Rydberg blockade on a 9-site patch of the Lieb lattice, at detuning Δ = 2

9 atoms sit on a square grid of spacing 1 (dots are empty):
  1  .  2
  3  .  4
  5  6  7
  8  .  9
A radius of 1.6 blockades 12 pairs: 1–3, 2–4, 3–5, 3–6, 4–6, 4–7, 5–6, 5–8, 6–7, 6–8, 6–9, 7–9. No such pair may be doubly excited. In units of half the Rabi frequency, H = −Σ σˣᵢ − Δk on the allowed configurations, where k counts excited atoms and Δ = 2. Bound the lowest energy E₀.

Bounds, including those on Hψ/ψ, ⟨k⟩ and the cliques' levels, are rounded outwards (lower ones down, upper ones up). Widths come from the printed bounds.

Keeping the blockade only inside the cliques {1,3}, {2,4}, {5,8}, {6,7,9} enlarges the space, which can only lower the energy. Each clique is then a superatom whose drive grows as √size, with lowest level −(2 + √(4 + 4×3))/2 = −3 and −(2 + √(4 + 4×2))/2 > −2.733, so E₀ ≥ −3 − 3×2.733 = −11.199.

Off-diagonal elements are ≤ 0, so E₀ ≥ min Hψ/ψ for any ψ > 0 (Barta). The N(k) configurations with k excitations leave at most F(k) atoms free to be excited. Take ψ = 1.15ᵏ. Then Hψ/ψ (last column) is lowest for an excited set that leaves the most free:
k | N | such a set | its free atoms | F | −k/1.15 − 2k − 1.15F ≥
0 | 1 | {} | {1…9} | 9 | −10.35
1 | 9 | {1} | {2,4…9} | 7 | −10.92
2 | 24 | {1,2} | {5…9} | 5 | −11.49
3 | 25 | {1,2,5} | {7,9} | 2 | −10.91
4 | 9 | {1,2,5,7} | {} | 0 | −11.48
So this ψ gives E₀ ≥ −11.49. From above, ψ = 1.6ᵏ weights the rows by N×2.56ᵏ ≈ 1, 23.0, 157, 419, 387. The unrounded weights give ⟨k⟩ ≥ 3.182, so E₀ ≤ −(2 + 2/1.6)⟨k⟩ ≤ −10.34.

Now let ψ be any function of k. Barta gives E₀ ≥ −11.21 if every ratio r(k) = ψ(k+1)/ψ(k) has F(k)r(k) ≤ 11.21 − 2k − k/r(k−1). Rounding each down:
  r(0) = 11.21/9 → 1.245
  r(1) = (11.21 − 2 − 1/1.245)/7 → 1.2
  r(2) = (11.21 − 4 − 2/1.2)/5 → 1.108
  r(3) = (11.21 − 6 − 3/1.108)/2 → 1.251
and finally 11.21 − 8 − 4/1.251 ≈ 0.013 ≥ 0. This is a tridiagonal eigenproblem with squared off-diagonals (k+1)F(k) = 9, 14, 15, 8. Rayleigh's upper bound replaces F(k) by its mean (k+1)N(k+1)/N(k), giving 9, 2²×24/9 ≈ 10.7, 3²×25/24 ≈ 9.38, 4²×9/25 ≈ 5.76.

Or each excited atom brings its own factor:
atoms | neighbours | factor | true occupation ≈
1, 2 | 1: {3} | 1.38 | 0.60
8, 9 | 8: {5,6} | 1.32 | 0.58
3, 4 | 3: {1,5,6} | 1.35 | 0.20
5, 7 | 5: {3,6,8} | 1.3 | 0.21
6 | 6: {3,4,5,7,8,9} | 0.28 | 0.002
Of the 68 configurations, none is worse than the first of these three:
  {1,2,6} excited, none free: −6 − 2/1.38 − 1/0.28 ≥ −11.021
  {3,4,8,9} excited, none free: −8 − 2/1.35 − 2/1.32 ≥ −10.997
  {2,3,7,8} excited, none free: −8 − 1/1.38 − 1/1.35 − 1/1.3 − 1/1.32 ≥ −10.993
So E₀ ≥ −11.021, against −11.49 with one factor.

Barta's and Rayleigh's bounds, each optimized separately, with parameters counted after symmetry and widths relative to the 2.6053 that driving provably gains below −8:
  ψ(k), from the two tridiagonal eigenvalues (4 parameters): [−11.2048, −10.3519], 33%
  a factor per excited atom (5 parameters): [−10.9900, −10.5654], 16%
  × a function of k (8 parameters): [−10.9467, −10.5666], 15%
  × a factor per free atom (11 parameters): [−10.6607, −10.6028], 2.2%
  × pair factors at distance 2 in the blockade graph (18 parameters): [−10.6512, −10.6031], 1.8%
  eigenvector (all 68 configurations): [−10.6054, −10.6053]

Eigenvectors also give E₀ ≥ −9.8221 at Δ = 1.75 and −11.4148 at 2.25. By concavity in Δ, the ground state's ⟨k⟩ lies between 4(10.6053 − 9.8221) = 3.1328 and 4(11.4148 − 10.6053) = 3.238. So a measurement finds one of the 9 maximum independent sets with probability ≥ ⟨k⟩ − 3 ≥ 0.1328 (numerically 0.41).